Moment bounds for a tetrahedron of two-orbital ions with 11 electrons

The cluster has eight orbitals and 11 electrons, with model parameters in eV:
- ions A, B, C and D: orbitals a and b at ε = 0, with b raised by 0.5; U = 4, J = 0.8
Each atom has Σ εᵢnᵢ + U Σ nᵢ↑nᵢ↓, plus Kanamori's (U − 5J/2)nᵢnⱼ − 2J Sᵢ·Sⱼ + J(c†ᵢ↑c†ᵢ↓cⱼ↓cⱼ↑ + h.c.) for each pair of its orbitals. The hopping −t Σσ (c†ᵢσ cⱼσ + h.c.) has t = 1 for A(a)–B(a), B(a)–C(a), C(a)–D(a), A(a)–D(a), A(a)–C(a) and B(a)–D(a).

E(S) is this finite model's lowest energy with total spin S, measured from 27.6 eV, the rounded minimum without hopping. Do high-degree operators on single atoms or bilinears between atoms give the better lower bound?

Bounds are rounded outwards (lower ones down, upper ones up, after a tiny safety margin that can shift even round values). Gaps and percentages come from the printed numbers, and those marked ≤ are rounded up.

Writing n(s) for n electrons with spin s, the interacting atoms have these lowest energies at and near their fillings:
- A, B, C and D: 1(1/2) at 0; 2(0) at 3.557; 2(1) at 2.1; 3(1/2) at 8.5; 4(0) at 17

Without hopping, a lowest state has 2(1) on A, 3(1/2) on B, 3(1/2) on C and 3(1/2) on D, at 2.1 + 8.5 + 8.5 + 8.5. With it, numerical eigenvectors give E(1/2) ≤ −1.1499, E(3/2) ≤ −1.1801 and E(5/2) ≤ −1.3540. For certified lower bounds we minimize ⟨H⟩ over symmetric moments that make ⟨X†Y⟩ positive semidefinite for X and Y in one list for the whole cluster, in a state annihilated by Σnᵢ − 11, by the total Sᶻ − S and S⁺, and by operators that lead to an impossible sector. The list always has 1, c, c† and the bilinears within each atom.

One route adds the bilinears between atoms, which gives the D, Q and G conditions. The other makes each interacting atom's density matrix positive, and adds the spin-½ parts of its cubic operators c†cc and quintic ones c†c†ccc, with adjoints, in which just one orbital, a hopping one, appears an odd number of times. For example, with A's orbitals numbered in order, the commutator of c₁↑ with that atom's energy is 4n₁↓c₁↑ + 1.6n₂↑c₁↑ + 2.4n₂↓c₁↑ − 0.8S⁻₂c₁↓ + 0.8c†₁↓c₂↓c₂↑. Spin dressing adds Sᶻc↑ + S⁻c↓, with an ion's spin and another atom's hopping electron.

constraints | moments for each S | seconds | E(1/2) ≥ | E(3/2) ≥ | E(5/2) ≥ | gap/|E(5/2)|
atomic density matrices | 35, 35, 35 | 0.2 | −2.501 | −2.501 | −2.001 | 48%
those + cubic | 63, 63, 63 | 0.4 | −2.038 | −1.831 | −1.465 | 8.2%
those + cubic + quintic | 123, 123, 123 | 0.9 | −1.811 | −1.767 | −1.465 | 8.2%
DQG | 53, 53, 53 | 0.5 | −1.729 | −1.721 | −1.4191 | 4.8%
DQG + atomic density matrices | 58, 58, 58 | 1.2 | −1.725 | −1.719 | −1.4191 | 4.8%
both routes | 138, 138, 138 | 1.8 | −1.689 | −1.602 | −1.3589 | 0.36%
both + spin dressing | 180, 180, 180 | 2.7 | −1.388 | −1.448 | −1.3589 | 0.36%

For the sextet, which hopping takes down to −1.35 eV, the atomic route leaves 1.7 times the gap that DQG does. The trial states put the quartet 173.9 meV above the sextet, but the best bracket on E(3/2) is 267.9 meV wide, so the table doesn't prove that order. These are some uncertified optimal moments for S = 5/2, each rounded on its own, where a hop is Σσ (c†c + h.c.).

mean of | first row | with cubic | DQG | last row | trial state, symmetrized
electrons in A(a) | 1.250 | 1.337 | 1.258 | 1.260 | 1.250
electrons in A(b) | 1.500 | 1.413 | 1.492 | 1.490 | 1.500
spin squared on A | 1.062 | 1.088 | 1.094 | 1.100 | 1.102
hop A(a)–B(a) | 0.500 | 0.435 | 0.468 | 0.469 | 0.476
spin product of A and B | 0.375 | 0.367 | 0.364 | 0.363 | 0.362

Scaling every hopping changes the comparison as follows.

S | factor | E(S) ≤ | with cubic | gap | DQG | gap
1/2 | 0.25 | −0.24999 | −0.25001 | ≤0.01% | −0.498 | 99%
1/2 | 0.5 | −0.49999 | −0.50001 | ≤0.01% | −0.804 | 61%
1/2 | 2 | −4.2547 | −5.563 | 31% | −4.886 | 15%
1/2 | 4 | −13.9021 | −14.186 | 2.0% | −14.059 | 1.1%
3/2 | 0.25 | −0.24999 | −0.25001 | ≤0.01% | −0.495 | 98%
3/2 | 0.5 | −0.49999 | −0.50001 | ≤0.01% | −0.804 | 61%
3/2 | 2 | −4.2865 | −5.106 | 19% | −4.607 | 7.5%
3/2 | 4 | −12.0963 | −12.291 | 1.6% | −12.1948 | 0.81%
5/2 | 0.25 | −0.24999 | −0.25001 | ≤0.01% | −0.25001 | ≤0.01%
5/2 | 0.5 | −0.49999 | −0.50001 | ≤0.01% | −0.50001 | ≤0.01%
5/2 | 2 | −4.2792 | −4.3134 | 0.80% | −4.3158 | 0.86%
5/2 | 4 | −10.2399 | −10.2546 | 0.14% | −10.2591 | 0.19%